3 to 39 fermions held together by a Gaussian well

N identical fermions move in the three-dimensional continuum at zero total momentum, with H = Σpᵢ²/2m + Σv(rᵢⱼ) over all pairs and v(r) = −4 exp(−r²). Units are ħ = m = 1. They have two spin states. Bound the bottom E of the spectrum when these hold 2 + 1, 5 + 5, 6 + 5 or 20 + 19 particles.

Bounds are rounded outwards (lower ones down, upper ones up), with each boson energy in the summary rounded up. Gaps come from the printed numbers.

Pairs. At zero total momentum H is the sum over pairs of ap² + v with a = 2/N (Hall–Post), so an even pair is above that operator's lowest even level, and an odd pair above its lowest odd one (0 if there is none). Even pairs outnumber odd ones by at most Σ(column − row) over the Young diagram whose columns are the spin populations.
Stars. H is also half the sum, over each choice of a central particle, of the others moving independently around it in ap² + v with a = 1/(N − 1) (Lévy-Leblond). They must fill its levels by Pauli's rule. Let Fₙ be the sum of the lowest n states; labels such as 1p count the levels within a partial wave. A spin state with n particles then contributes [(N − n)Fₙ + nFₙ₋₁]/2.
Upper bounds come from determinants of oscillator orbitals, the lowest being exp(−r²/2s), filled in the order x, y, z, xx, xy, xz, yy, …. With Q quanta, their internal kinetic energy is (Q + (3/2)(N − 1))/2s, and their potential energy is a sum of Talmi integrals Iₖ, the means of v in the densities r²ᵏ exp(−r²/2s). As v is concave in r², any tangent α + λr² lies above it, and that solvable problem bounds E from the same side (envelope theory).

N = 2 + 1. At a = 2/3 the even and odd levels are at least −0.4932 and 0. The diagram gives 0, so on average at least 1.5 of the 3 pairs are odd, and E ≥ 1.5 × (−0.4932) + 1.5 × 0 ≥ −0.740. At a = 1/2 the lowest states are at or above −0.7840 (1s) and 0 (the continuum), so E ≥ 0.5 F₂ + 2 F₁ = 0.5 × (−0.7840) + 2 × (−0.7840) ≥ −1.960. The determinant has Q = 1 and ⟨H⟩ = 2/s + (3/2)I₀ + (3/2)I₁. No s was found that makes this negative.

N = 5 + 5. At a = 1/5 the even and odd levels are at least −1.713 and −0.514. The diagram gives −15, so at least 30 of the 45 pairs are odd, and E ≥ 15 × (−1.713) + 30 × (−0.514) ≥ −41.12. At a = 1/9 the lowest states are at or above −2.217 (1s), −1.193 (1p ×3) and −0.509 (2s), so E ≥ 5 F₅ + 5 F₄ = 5 × (−6.305) + 5 × (−5.796) ≥ −60.51. The determinant has Q = 10 and ⟨H⟩ = 11.75/s + (689/64)I₀ + (429/16)I₁ + (23/32)I₂ + (81/16)I₃ + (105/64)I₄. At s = 0.226, I₀, I₁, … ≈ −2.2862, −1.5745, −1.0844, −0.74681, −0.51433, so ⟨H⟩ ≈ 51.99 − 72.23 and E ≤ −20.24. The tangent at r = 0.963 has α ≈ −3.0498 and λ ≈ 1.5824, so E ≤ 45α + 23.5√(20λ) ≤ −5.03.

N = 6 + 5. At a = 2/11 the even and odd levels are at least −1.801 and −0.625. The diagram gives −20, so on average at least 37.5 of the 55 pairs are odd, and E ≥ 17.5 × (−1.801) + 37.5 × (−0.625) ≥ −54.96. At a = 1/10 the lowest states are at or above −2.298 (1s), −1.309 (1p ×3), −0.622 (2s) and −0.463 (1d ×5), so E ≥ 2.5 F₆ + 6 F₅ + 2.5 F₄ = 2.5 × (−7.310) + 6 × (−6.847) + 2.5 × (−6.225) ≥ −74.92. The determinant has Q = 12 and ⟨H⟩ = 13.5/s + (775/64)I₀ + (525/16)I₁ − (27/32)I₂ + (141/16)I₃ + (135/64)I₄. At s = 0.212, I₀, I₁, … ≈ −2.354, −1.653, −1.161, −0.8152, −0.5725, so ⟨H⟩ ≈ 63.679 − 90.157 and E ≤ −26.47. The tangent at r = 0.951 has α ≈ −3.0835 and λ ≈ 1.6191, so E ≤ 55α + 27√(22λ) ≤ −8.44.

N = 20 + 19. At a = 2/39 the even and odd levels are at least −2.740 and −1.972. The diagram gives −342, so on average at least 541.5 of the 741 pairs are odd, and E ≥ 199.5 × (−2.740) + 541.5 × (−1.972) ≥ −1615. At a = 1/38 the lowest states are at or above −3.077 (1s), −2.497 (1p ×3), −1.988 (2s), −1.947 (1d ×5), −1.499 (2p ×3) and −1.430 (1f ×7), so E ≥ 9.5 F₂₀ + 20 F₁₉ + 9.5 F₁₈ = 9.5 × (−36.798) + 20 × (−35.368) + 9.5 × (−33.938) ≥ −1380. The determinant has Q = 87 and ⟨H⟩ = 72/s + ⟨V⟩. At s = 0.0875, ⟨H⟩ ≈ 823 − 1676 and E ≤ −853. The tangent at r = 0.756 has α ≈ −3.5495 and λ ≈ 2.2586, so E ≤ 741α + 144√(78λ) ≤ −718.

Summary. The first bound puts every pair in the even level. The gap is between the best lower bound and the upper one, relative to the size of the lower bound.
N | no Pauli rule | parity | stars | upper bound | gap
2 + 1 | −1.480 | −0.740 | −1.960 | 0 | –
5 + 5 | −77.09 | −41.12 | −60.51 | −20.24 | 51% (parity)
6 + 5 | −99.06 | −54.96 | −74.92 | −26.47 | 52% (parity)
20 + 19 | −2031 | −1615 | −1380 | −853 | 38% (stars)
Subtracting the energy of a Gaussian state of as many bosons proves that antisymmetry costs at least −0.740 + 1.249 = 0.509 for N = 3, −41.12 + 76.50 = 35.38 for N = 10, −54.96 + 98.43 = 43.47 for N = 11 and −1380 + 2029 = 649 for N = 39.